A quantum dot of 21 unit cubes in two layers

Layer 1:
· · · · A B ·
· · · · C D ·
· · E · · · ·
F G H · · · ·

Layer 2:
· · I · J K ·
· · L M N O P
· · Q R S · ·
· T U · · · ·

Layers are stacked along z, with x to the right and y up the page. Bound the lowest eigenvalue λ of the continuum −∇² in the union of A to U, with ψ = 0 on its surface. Then bound the probabilities of some well-occupied cubes.

Bounds, including those on probabilities, are rounded outwards (lower ones down, upper ones up). Gaps and the probabilities' ranges come from the printed bounds.

Enlarging the dot lowers λ, so the enclosing 7×4×2 box gives λ ≥ π²(1/49 + 1/16 + 1/4) ≥ 3.285. The ball of the same volume 21, with a radius just under 1.7115, lies lower too (Faber–Krahn), so λ ≥ π²/1.7115² ≥ 3.369. Along a wall-to-wall chord of length ℓ, the kinetic energy is at least π²/ℓ² per unit probability. Summed over the axis-parallel chords through a point, 1/ℓ² is 1/25 + 1/9 + 1/4 = 361/900 in N; 1/16 + 1/9 + 1/4 = 61/144 in Q; 1/25 + 1/4 + 1/4 = 27/50 in O; 1/16 + 1/4 + 1/4 = 9/16 in U; 1/9 + 1/4 + 1/4 = 11/18 in H and J; 1/4 + 1/4 + 1/4 = 3/4 in A, B, C, D and K; and no less in E, F, G, I, L, M, P, R, S and T. So λ ≥ 361π²/900 ≥ 3.958.

A plane section, which costs at least its own lowest level (certified separately), can replace two of the chords. Each cube then pays for its section and for the chord normal to it.

normal | sections and their lower bounds | a cheapest cube | λ ≥
x | EHILQU, ACJNS 4.69; BDKO 4.93; GT, MR 12.33; F, P 19.73 | L: 4.69 + π²/25 | 5.08
y | CDLMNOP 4.48; FGHTU 4.69; ABJK 4.93; EQRS 9.35; I 19.73 | L: 4.48 + π²/16 | 5.09
z | IJKLMNOPQRSTU 3.05; ABCD 4.93; EFGH 9.35 | J: 3.05 + π²/4 | 5.51

The inscribed 2×2×2 box ABCDJKNO gives λ ≤ 3π²/4 ≤ 7.403. A better trial state mixes the normalized ground states of four boxes, each extended by zero: u₁ on ABCDJKNO (2×2×2, level 7.403), u₂ on LMNQRS (3×2×1, level 13.44), u₃ on LMNOP (5×1×1, level 20.14) and u₄ on JNS (1×3×1, level 20.84). Where they overlap, (∫uᵢuⱼ, ∫∇uᵢ·∇uⱼ) is (0.0356, −0.124) for u₁u₂; (0.265, 1.42) for u₁u₃; (0.291, 1.77) for u₁u₄; (0.439, 5.60) for u₂u₃; (0.290, 3.51) for u₂u₄; (0.404, 4.59) for u₃u₄. These are rounded to the safe side, and ψ = 50u₁ + 2u₂ + 2u₃ + u₄ has ∫ψ² ≥ 2604.508 and ∫|∇ψ|² ≤ 19176.06, so λ ≤ 7.363.

Hersch's method gives each shared face its own number p, and adds p∫ψ² over that face to the energy on one side and −p∫ψ² on the other, which changes nothing in total. Each cube then separates into intervals with these Robin coefficients at their ends (∞ at walls), and λ is at least the lowest cube's level. The table gives each interval's two coefficients and its ground state, with rounded constants and coordinates measured within the cube, and adds up the exact levels, each rounded down.

cube | x ends: ground state | y | z | level ≥
A | (∞, 0.04): sin(1.60x) | (−0.22, ∞): sin(1.42(1−y)) | (∞, −0.05): sin(1.54z) | 2.54 + 2.00 + 2.36 = 6.90
B | (−0.04, ∞): sin(1.54(1−x)) | (−0.12, ∞): sin(1.49(1−y)) | (∞, −0.07): sin(1.52z) | 2.38 + 2.22 + 2.32 = 6.92
C | (∞, 0.12): sin(1.64x) | (∞, 0.22): sin(1.70y) | (∞, −0.51): sin(1.15z) | 2.70 + 2.88 + 1.33 = 6.91
D | (−0.12, ∞): sin(1.49(1−x)) | (∞, 0.12): sin(1.64y) | (∞, −0.22): sin(1.42z) | 2.22 + 2.70 + 2.00 = 6.92
E | (∞, ∞): sin(πx) | (0.79, ∞): sin(1.95(1−y)) | (∞, −2.63): sinh(2.60z) | 9.86 + 3.82 − 6.77 = 6.91
F | (∞, −3.58): sinh(3.57x) | (∞, ∞): sin(πy) | (∞, ∞): sin(πz) | −12.78 + 9.86 + 9.86 = 6.94
G | (3.58, −2.17): sinh(2.16x + 0.70) | (∞, ∞): sin(πy) | (∞, −0.34): sin(1.32z) | −4.65 + 9.86 + 1.73 = 6.94
H | (2.17, ∞): sin(2.32(1−x)) | (∞, −0.79): sin(0.777y) | (∞, −0.67): sin(0.963z) | 5.39 + 0.60 + 0.92 = 6.91
I | (∞, ∞): sin(πx) | (−3.58, ∞): sinh(3.57(1−y)) | (∞, ∞): sin(πz) | 9.86 − 12.78 + 9.86 = 6.94
J | (∞, 0.02): sin(1.58x) | (−0.29, ∞): sin(1.36(1−y)) | (0.05, ∞): sin(1.60(1−z)) | 2.50 + 1.85 + 2.56 = 6.91
K | (−0.02, ∞): sin(1.56(1−x)) | (−0.27, ∞): sin(1.38(1−y)) | (0.07, ∞): sin(1.61(1−z)) | 2.42 + 1.89 + 2.60 = 6.91
L | (∞, −1.82): sinh(1.70x) | (−0.79, 3.58): sinh(0.141(1−y) + 0.039) | (∞, ∞): sin(πz) | −2.91 − 0.02 + 9.86 = 6.93
M | (1.82, −2.72): cosh(2.72x + 0.81) | (1.28, ∞): sin(2.12(1−y)) | (∞, ∞): sin(πz) | −7.43 + 4.47 + 9.86 = 6.90
N | (2.72, 0.28): sin(1.33x + 0.45) | (2.77, 0.29): sin(1.34y + 0.45) | (0.51, ∞): sin(1.84(1−z)) | 1.75 + 1.78 + 3.38 = 6.91
O | (−0.28, 3.58): sin(1.03(1−x) + 0.28) | (∞, 0.27): sin(1.73y) | (0.22, ∞): sin(1.70(1−z)) | 1.05 + 2.97 + 2.88 = 6.90
P | (−3.58, ∞): sinh(3.57(1−x)) | (∞, ∞): sin(πy) | (∞, ∞): sin(πz) | −12.78 + 9.86 + 9.86 = 6.94
Q | (∞, −1.25): sinh(0.888x) | (1.69, 0.79): cos(1.40y − 0.88) | (2.63, ∞): sin(2.40(1−z)) | −0.79 + 1.94 + 5.76 = 6.91
R | (1.25, −1.42): cosh(1.43x + 1.3) | (∞, −1.28): sinh(0.943y) | (∞, ∞): sin(πz) | −2.05 − 0.89 + 9.86 = 6.92
S | (1.42, ∞): sin(2.15(1−x)) | (∞, −2.77): sinh(2.75y) | (∞, ∞): sin(πz) | 4.63 − 7.55 + 9.86 = 6.94
T | (∞, −2.49): sinh(2.45x) | (∞, ∞): sin(πy) | (0.34, ∞): sin(1.76(1−z)) | −6.02 + 9.86 + 3.10 = 6.94
U | (2.49, ∞): sin(2.38(1−x)) | (∞, −1.69): sinh(1.54y) | (0.67, ∞): sin(1.91(1−z)) | 5.65 − 2.38 + 3.64 = 6.91

Hence λ ≥ 6.90, set by A, M and O, which beats the planes' 5.51. Subdividing tightens this. Each row below uses the optimal p on its grid for the lower bound, and Rayleigh–Ritz with piecewise triquadratic functions for the upper one. Graded parts grow as 1:3:5 from both ends.

parts per side | numbers p | functions | lower | upper | gap/upper | time
1 | 29 | 61 | 6.92 | 7.29 | 5.1% | 10 ms
2 equal | 368 | 859 | 7.03 | 7.20 | 2.4% | 60 ms
4 equal | 3488 | 8695 | 7.104 | 7.180 | 1.1% | 0.8 s
4 graded | 3488 | 8695 | 7.124 | 7.175 | 0.71% | 0.8 s
6 graded | 12384 | 31571 | 7.145 | 7.171 | 0.36% | 6.7 s

Add a potential ±v where the ground state has probability P. As a trial state it gives λ(±v) ≤ λ ± vP, so with λ ≤ 7.171, Hersch's lower bounds on λ(+v) and λ(−v) confine P.

place | v | λ(+v) ≥ | λ(−v) ≥ | proved range of P | best trial state
N | 2 | 7.408 | 6.744 | 11.8% to 21.4% | 15.7%
O | 2 | 7.364 | 6.815 | 9.6% to 17.8% | 13.5%
C | 2 | 7.346 | 6.845 | 8.7% to 16.3% | 12.4%